112 electrons in a three-dimensional parabolic dot

N = 112 electrons have H = Σ½(pᵢ² + rᵢ²) + ΣV(rᵢⱼ) on ℝ³, in oscillator units, with V = 0.5/r for each of 6216 pair distances r. This is Hooke's atom with ω = 4 in atomic units. E is the ground-state energy.

Bounds are rounded outwards (lower ones down, upper ones up), and the constants in the tangent and Onsager bounds in the safe direction. Gaps come from the printed numbers.

Filling shells gives 2 × 1.5 + 6 × 2.5 + 12 × 3.5 + 20 × 4.5 + 30 × 5.5 + 42 × 6.5 = 588 for V = 0, of which 586.5 is internal. Keeping fractions x of the internal kinetic energy and y of the trap leaves 586.5√(xy).

Tangent: convexity in r² gives 1/r ≥ 3/(2 × 4.35) − r²/(2 × 4.35³). Over 6216 pairs that uses 112 × 0.5/4.35³ ≤ 0.68034 of the trap, so E ≥ 1.5 + 586.5√0.31966 + 4662/4.35, at least 1404.82.

Pairs: give them 0.05 of the kinetic energy and 0.69 of the trap, as 0.1p²/112 + 0.69r²/224 + 0.5/r each. Its levels are certified to be at least 0.1761 if even and 0.1762 if odd, and the Young diagram [2⁵⁶] allows the most even pairs, (6216 − 3024)/2 = 1596. So E ≥ 1.5 + 586.5√(0.95 × 0.31) + 1596 × 0.1761 + 4620 × 0.1762 ≥ 1414.88. Giving them everything, as Hall and Post do, yields 1328.97.

Onsager: centre a countercharge 112 on the centre of mass, ρ = 0, filling a ball of radius 4.25. Its potential is at least 168(1 − ρ²/54.1875)/4.25, and its self-energy is 7526.4/4.25. Spreading each electron in a ball of radius 4.25/∛112 costs at most 0.9∛112/4.25. As field energy is positive, ΣV + 0.72950 × ½Σρᵢ² ≥ 0.5 × (2656.376 − 114.326) up to rounding, so E ≥ 1.5 + 586.5√0.27050 + 1271.025, at least 1577.56.

From above, take the closed-shell determinant at internal frequency Ω. By relative quanta q, with 1/r in units of √(Ω/2π):
q | pairs | ⟨1/r⟩ | product
0 | 24311/128 | 2 | 379.859
1 | 68859/64 | 4/3 | 1434.563
2 | 60627/128 | 7/6 | 552.590
3 | 24465/16 | 1 | 1529.063
4 | 30975/64 | 11/12 | 443.652
5 | 39249/32 | 5/6 | 1022.109
6 | 19943/64 | 25/32 | 243.445
7 | 10017/16 | 35/48 | 456.504
8 | 15435/128 | 133/192 | 83.531
9 | 10395/64 | 21/32 | 106.589
10 | 2079/128 | 161/256 | 10.215
The sum is 6262.120, so the energy is 1.5 + 293.25(Ω + 1/Ω) + 1249.112√Ω, and Ω = 0.5 gives E ≤ 1617.89.

Relative to the shift 1617.89 − 588, the gaps are 21% for the tangent, 20% for pairs and 3.9% for Onsager, so 1577.56 ≤ E ≤ 1617.89.

For other N:
N | free | tangent point | tangent bound | radius | Onsager | Ω | upper
56 | 238 | 3.65 | 471.97 | 3.55 | 516.52 | 0.59 | 534.05
111 | 581.5 | 4.35 | 1385.11 | 4.2 | 1554.96 | 0.5 | 1594.89
113 | 595.5 | 4.35 | 1425.17 | 4.25 | 1600.86 | 0.5 | 1641.64
224 | 1484 | 5.25 | 4274.27 | 5.15 | 4895.97 | 0.42 | 4992.15